The magnetization curve of the spin-(½, 1) XXZ chain with single-ion anisotropy

Each cell n ∈ ℤ has spins aₙ and bₙ of lengths ½ and 1 (ħ = 1), and

H = H₀ − h Sᶻ_total, with H₀ = Σₙ [aˣₙbˣₙ + aʸₙbʸₙ + bˣₙaˣₙ₊₁ + bʸₙaʸₙ₊₁ − 0.5 (aᶻₙbᶻₙ + bᶻₙaᶻₙ₊₁) + 0.25 (bᶻₙ)²].

Bound M, the ground state's Sᶻ per cell, for h ≥ 0.

Bounds on energies, M and h are rounded outwards (lower ones down, upper ones up). Widths come from the printed bounds.

Let e(h) be the ground-state energy per cell. At h = 0.5, the translates of

K = 0.4 (aˣ₁bˣ₁ + aʸ₁bʸ₁) + 0.6 (aˣ₂bˣ₂ + aʸ₂bʸ₂) + bˣ₁aˣ₂ + bʸ₁aʸ₂ − 0.25 aᶻ₁bᶻ₁ − 0.25 aᶻ₂bᶻ₂ − 0.5 bᶻ₁aᶻ₂ + 0.2 (bᶻ₁)² + 0.05 (bᶻ₂)² − 0.05 aᶻ₁ − 0.45 aᶻ₂ − 0.35 bᶻ₁ − 0.15 bᶻ₂

add up to H. The lowest sectors of K begin at −1.052 for total Sᶻ = 0 (10 states), −1.179 for 1 (8), −1.178 for 2 (4) and −1 for 3 (1). So e(0.5) ≥ −1.179.

Below, L ≤ e comes in the same way from clusters of up to nine spins, with optimized weights. These are separate certificates, which are not printed, and L(0.5) = −1.1536 improves on the bound from K. A matrix-product state with ⟨H₀⟩ ≤ ε and magnetization m (both rounded safely) gives e ≤ U = ε − hm, rounded up. Reversing all spins shows that M ≥ 0 for h > 0. A ground state at h is a trial state at h′, so (h′ − h)M ≤ U(h) − L(h′), and the best h′ on each side gives the last column. A cluster certificate proves M = 1.5 for h > 0.839.

h | ε | m | U | L | proved M
0 | −0.9545 | 0 | −0.9545 | −0.965 | within ±0.18
0.1 | −0.9468 | 0.1533 | −0.9621 | −0.9717 | 0 to 0.32
0.2 | −0.9238 | 0.3065 | −0.9851 | −0.994 | 0.13 to 0.48
0.3 | −0.8855 | 0.4597 | −1.0234 | −1.0331 | 0.29 to 0.63
0.4 | −0.8318 | 0.613 | −1.077 | −1.0863 | 0.43 to 0.77
0.5 | −0.761 | 0.7703 | −1.1461 | −1.1536 | 0.59 to 0.92
0.6 | −0.6713 | 0.9332 | −1.2312 | −1.238 | 0.77 to 1.09
0.7 | −0.5571 | 1.1088 | −1.3332 | −1.3396 | 0.95 to 1.26
0.8 | −0.3954 | 1.3235 | −1.4542 | −1.4583 | 1.14 to 1.46
0.9 | −0.25 | 1.5 | −1.6 | −1.6 | 1.5

The trial magnetization rises at every step of this grid until it saturates.

At h = 0.4, the rows 0.3 and 0.5 give (−1.0331 + 1.077)/0.1 ≤ M ≤ (−1.077 + 1.1536)/0.1. That interval depends on the cluster (a run of sites in the order a₁, b₁, a₂, …) as follows.

best of up to three clusters of each length, by the sum of both L | L(0.3) | L(0.5) | M(0.4) | width, as a part of saturation | time
b₁a₂b₂ | −1.098 | −1.21 | 0 to 1.33 | 89% | 0.05 s
a₁…b₂ | −1.076 | −1.179 | 0.01 to 1.02 | 67% | 0.07 s
b₁…b₃ | −1.053 | −1.174 | 0.24 to 0.97 | 49% | 0.1 s
a₁…b₃ | −1.047 | −1.166 | 0.30 to 0.89 | 39% | 0.2 s
b₁…b₄ | −1.039 | −1.159 | 0.38 to 0.82 | 29% | 1 s
a₁…b₄ | −1.037 | −1.159 | 0.40 to 0.82 | 28% | 4 s
first table (up to 9 spins) | −1.0331 | −1.1536 | 0.43 to 0.77 | 23% | 6 s

The rounded table can't prove an exactly flat plateau, but it limits how wide one can be. A state of magnetization M has ⟨H₀⟩ ≥ L + hM for every row of the first table. To be a ground state it must lie at or below every trial energy, which is possible only between the fields listed here for chosen values of M.

M | ⟨H₀⟩ ≥ | lowest h | highest h
0 | −0.965 | 0 | (−0.9468 + 0.965)/0.1533 ≤ 0.12
1/2 | −0.8831 | (−0.8831 + 0.9238)/(0.5 − 0.3065) ≥ 0.21 | (−0.761 + 0.8831)/(0.7703 − 0.5) ≤ 0.46
1 | −0.638 | (−0.638 + 0.761)/(1 − 0.7703) ≥ 0.53 | (−0.5571 + 0.638)/(1.1088 − 1) ≤ 0.75